Weighted cluster bounds for the Hubbard model with correlated hopping on the square lattice with diagonal bonds at n = 5/4

Spin-½ electrons move on an infinite two-dimensional lattice. The bond vectors, in the lattice basis, are of two types:
  α (sides): (1,0), (0,1), with t = 1, κ = 0.4
  β (diagonals): (1,1), (1,−1), with t = 0.5, κ = 0.2
Each site has eight bonds.

  H = Σ_bonds [−t T_ij + κ(X_ij + X_ji)] + Σ_sites U d_i,

with T_ij = Σ_σ (c†_iσ c_jσ + h.c.), n_i = n_i↑ + n_i↓, d_i = n_i↑ n_i↓ and X_ij = Σ_σ (c†_iσ c_jσ + h.c.) n_i,−σ. Here U = 8. There are n = 5/4 electrons per site, and e is the ground-state energy per site. How well do clusters of 2 to 8 sites bound e from below?

Bounds are rounded outwards (lower ones down, upper ones up), and levels are rounded down unless marked “about”; a tiny safety margin can shift even round values. Unless stated otherwise, gaps and percentages come from the printed numbers.

Single bonds. Sharing each site's terms equally among its bonds writes H − μ Σ n_i, with μ = 9.1, as a sum of two-site operators h.
  α, 2 per cell: h = −T_12 + 0.4(X_12 + X_21) + (d_1 + d_2) − 1.1375(n_1 + n_2). Its covalent and even ionic singlets form [[−2.275, −1.2], [−1.2, −1.275]]. With N = 0 to 4 electrons the lowest levels are 0, −2.1375, −3.075, −2.6125 and −2.55.
  β, 2 per cell: h = −0.5 T_12 + 0.2(X_12 + X_21) + (d_1 + d_2) − 1.1375(n_1 + n_2). Its covalent and even ionic singlets form [[−2.275, −0.6], [−0.6, −1.275]]. The levels are 0, −1.6375, −1.775 − 0.1√61 ≥ −2.5561, −2.5125 and −2.55.
A cell has ⟨Σ n_i⟩ = 1.25, so e ≥ 2 × (−3.075) + 2 × (−2.5561) + 9.1 × 1.25 = 0.1128.

Upper bounds come from trial states. Uncorrelated sites, filled at random so as to minimize just the on-site terms, have energy 2. A Hartree–Fock state in a quadrupled cell (local spins up to 0.37, hardly any net spin) gives e ≤ 1.8221. Separate strips holding 3/4 of the bonds, in matrix-product states of bond dimension 120, give e ≤ 1.8017. A gap is the distance from a lower bound to 1.8017, relative to the energy 2 − 1.8017 = 0.1983 gained over the uncorrelated sites.

Anderson's clusters. Averaging a ground state over the lattice's symmetries keeps its energy and gives equivalent terms equal means. So if a cluster operator h has the same total coefficient, for each type of term, as one cell of H − μ Σ n_i, then e − 1.25μ = ⟨h⟩, which is at least the lowest level λ of h over all sectors of particle number and Sᶻ. Each bound has its own best μ, and a cluster's means refer to a mixture of the lowest states of h with the right density. The table gives the lower bound on e when each total is shared equally, and when the shares are optimized. Sites are named by position, so 10 is the site at (1,0).
row | sites | shape | bonds | largest sector | equal weights | optimized | gap | seconds
(a) | 00 01 10 | triangle | 2α 1β | 9 | 1.4579 | 1.4579 | 173% | <0.1
(b) | 00 01 10 11 | complete graph | 4α 2β | 36 | 1.6999 | 1.6999 | 51% | <0.1
(c) | 00 01 02 10 11 | five triangles | 5α 3β | 100 | 1.5757 | 1.7003 | 51% | 0.9
(d) | 00 01 02 10 11 12 | eight triangles | 7α 4β | 400 | 1.6426 | 1.7071 | 48% | 0.5
(e) | 01 02 10 11 12 20 21 | ten triangles | 8α 6β | 1225 | 1.6529 | 1.7050 | 49% | 2
(f) | 00 01 02 10 11 12 21 | ten triangles | 8α 6β | 1225 | 1.6511 | 1.7089 | 47% | 4
(g) | 00 01 02 10 11 12 20 21 | 13 triangles | 10α 7β | 4900 | 1.6711 | 1.7143 | 44% | 21
With equal weights (c), (d), (e), (f) and (g) each lose to some smaller cluster. Optimized, (c) with 5 sites beats every equal-weight row.

Number the sites as listed, from 1. Row (d) has bonds α 12 14 23 25 36 45 56, β 15 24 26 35. In its certificate, at μ = 8.31, h is the sum over rows of the coefficient times the average of the operators.
operators | equal share | mean at equal shares (uncertified) | optimized coefficient, rounded
T_ij on α bonds, total −2:
  T_12, T_23, T_45, T_56 | 4/7 | 0.80 | −1
  T_14, T_36 | 2/7 | 0.24 | −0.38
  T_25 | 1/7 | 0.06 | −0.62
d_i, total 8:
  d_1, d_3, d_4, d_6 | 2/3 | 0.34 | 2.99
  d_2, d_5 | 1/3 | 0.13 | 5.01
X_ij on α bonds, total 1.6:
  X_12, X_32, X_45, X_65 | 2/7 | 0.62 | 0.26
  X_14, X_36, X_41, X_63 | 2/7 | 0.24 | 0.27
  X_21, X_23, X_54, X_56 | 2/7 | 0.51 | 0.54
  X_25, X_52 | 1/7 | 0.11 | 0.53
X_ij on β bonds, total 0.8:
  X_15, X_35, X_42, X_62 | 1/2 | 0.17 | 0.26
  X_24, X_26, X_51, X_53 | 1/2 | 0.13 | 0.54
n_i, total −8.31:
  n_1, n_3, n_4, n_6 | 2/3 | 1.33 | −3.12
  n_2, n_5 | 1/3 | 1.09 | −5.19
The terms that leave no choice add −(T_15 + T_24 + T_26 + T_35)/4.
With 0, 1, 2, … electrons the lowest levels are about 0.00, −3.42, −5.80, −6.73, −7.54, −8.13, −8.681, −8.682, −8.682, −8.680, −8.665, −8.643, −8.62. The proved minimum gives e ≥ −8.6824 + 8.31 × 1.25 = 1.7051. A separate certificate, not shown, has less rounded coefficients, and its own minimum over all particle numbers gives 1.7071. Equal weights let ⟨T_12⟩ exceed ⟨T_25⟩ by 0.74, and the optimum brings both to about 0.47.

Reweighting (d) gains 0.0645, or 41% of its gap at equal weights. By the unrounded bounds of separate runs, reweighting only T_ij gives 49% of that gain, only X_ij gives 44%, only n_i gives 12% and only d_i gives 11%. Reweighting all but T_ij gives 64%, all but X_ij gives 72%, all but n_i gives 94% and all but d_i gives 95%.

The gap 0.0946 of (d) splits among the terms of H by the difference of their uncertified means:
term | coefficient per site | mean in the bound | in the best trial state | part of the gap
T_ij on α bonds | −2 | 0.4695 | 0.4033 | 0.132
T_ij on β bonds | −1 | 0.2269 | 0.0195 | 0.207
d_i | 8 | 0.2631 | 0.2596 | −0.028
X_ij on α bonds | 1.6 | 0.3813 | 0.3336 | −0.076
X_ij on β bonds | 0.8 | 0.1975 | 0.0219 | −0.140

Result: 1.7143 ≤ e ≤ 1.8017, a gap of 44%. The lower bound comes from row (g), by a separate certificate that is not shown. The best mean-field energy found, 1.8221, is too high by 0.0204 to 0.1078.